Diffusion coefficient of a lattice gas whose particles have two internal states

Each site of an infinite chain is empty (0) or holds one particle, in state X or Y. Strings of adjacent sites change at these rates:
X0 ⇌ 0X: 2 both ways
Y0 ⇌ 0Y: 1 both ways
XY ⇌ YX: 2 both ways
X ⇌ Y: 1/4 forward, 1/2 back
XX ⇌ YY: 1 forward, 4 back
In equilibrium the sites are independent, and 0, X, Y have probabilities 1/4, 1/2, 1/4. Particles are conserved, so there is no gap: if nothing else is conserved, hydrodynamics predicts that a wave of small wave number k relaxes at the rate Dk². Bound the Green–Kubo coefficient D.

Bounds are rounded outwards (lower ones down, upper ones up). Percentages come from the printed bounds, and the one after “at least” is rounded down.

The density is 3/4, and the particle number's variance per site is χ = 3/16. By the Varadhan–Spohn formula, Dχ is the infimum of ΣPc(d + δG)². The sum is over the forward moves, of probability P, rate c and particle displacement d, and δG is the change in any weighted count G of local patterns. G = 0 gives Dχ ≤ (1/8)(2) + (1/16) = 5/16, so D ≤ 5/3.

Upper bounds. Let N count a pattern, with * for any site. Scaling one count optimally removes b²/A, where b = ΣPc·d·δG and A = ΣPc·δG². For G = N(XY) − N(YX), the flux Pc splits by (d, δG), apart from (0, 0), as (0, −2): 1/64, (0, −1): 21/128, (0, 1): 9/128, (1, −2): 1/64, (1, −1): 1/32, (1, 0): 5/32, (1, 1): 3/32, (1, 2): 1/64. The distinct gains from a pattern of up to 3 sites that contains no 0, alone or less its mirror image:
G | b | A | D ≤
N(XY) | 1/32 | 13/32 | 1.654
N(XXY) | 1/64 | 35/128 | 1.662
N(XYY) | 1/128 | 139/512 | 1.666
N(XY) − N(YX) | 1/16 | 35/64 | 1.629
N(XXY) − N(YXX) | 1/32 | 87/256 | 1.652
N(XYY) − N(YYX) | 1/64 | 219/1024 | 1.661
Together, N(XY) − N(YX) and N(XXY) − N(YXX) have A = [[140,46], [46,87]]/256 and b = (1/16, 1/32). The weights −A⁻¹b = (−64/629, −24/629) remove b·A⁻¹b, and give D ≤ 1.627.

Lower bounds. Take other reversible rates a, of either sign, on the same moves, such that forward minus backward rates in a window equal h(window less its last site) − h(window less its first). Then ΣPa·δG = 0 for every G, and Cauchy–Schwarz gives Dχ ≥ (ΣPad)²/Σ(Pa²/c).
With each rule padded to 2 sites (an odd extra site goes on the right), take a = 5 for X0→0X, 4 for Y0→0Y, 1 for XY→YX, and otherwise 0. Then h = 5[X] + 4[Y], where brackets test a pattern. So Dχ ≥ (7/8)²/(21/8), and D ≥ 14/9.
With each rule padded to 3 sites (an odd extra site goes on the right), take a = 34 for X00→0X0, 34 for X0X→0XX, 34 for X0Y→0XY, 24 for Y00→0Y0, 24 for Y0X→0YX, 24 for Y0Y→0YY, 6 for XY0→YX0, 4 for XYX→YXX, 4 for XYY→YXY, 2 for 0XX→0YX, 2 for 0XY→0YY, −1 for XX0→XY0, −1 for XX0→YY0, and otherwise 0. Then h = 34[X*] − 2[XX] − 2[XY] + 24[Y*] + 4[YX] + 4[YY]. So Dχ ≥ (23/4)²/(891/8), and D ≥ 1.583.

Optimizing over all patterns, or all such rates, within a window:
sites | independent choices of a | D ≥ | D ≤ | seconds
2 | 3 | 1.558 | 1.6286 | <0.01
3 | 7 | 1.584 | 1.6249 | 0.01
4 | 24 | 1.6169 | 1.6244 | 0.3
5 | 68 | 1.6209 | 1.62432 | 1
6 | 209 | 1.62337 | – | 1

So 1.62337 ≤ D ≤ 1.62432, a width of 0.058% of the upper bound. The uncorrelated estimate G = 0 is too high by at least 2.6%. With the same rates at other densities (a on 5 sites, G on 4):
density | bound from G = 0 | D ≥ | D ≤
1/4 | 1.667 | 1.648 | 1.651
1/2 | 1.667 | 1.633 | 1.637
9/10 | 1.667 | 1.614 | 1.618
27/28 | 1.667 | 1.611 | 1.616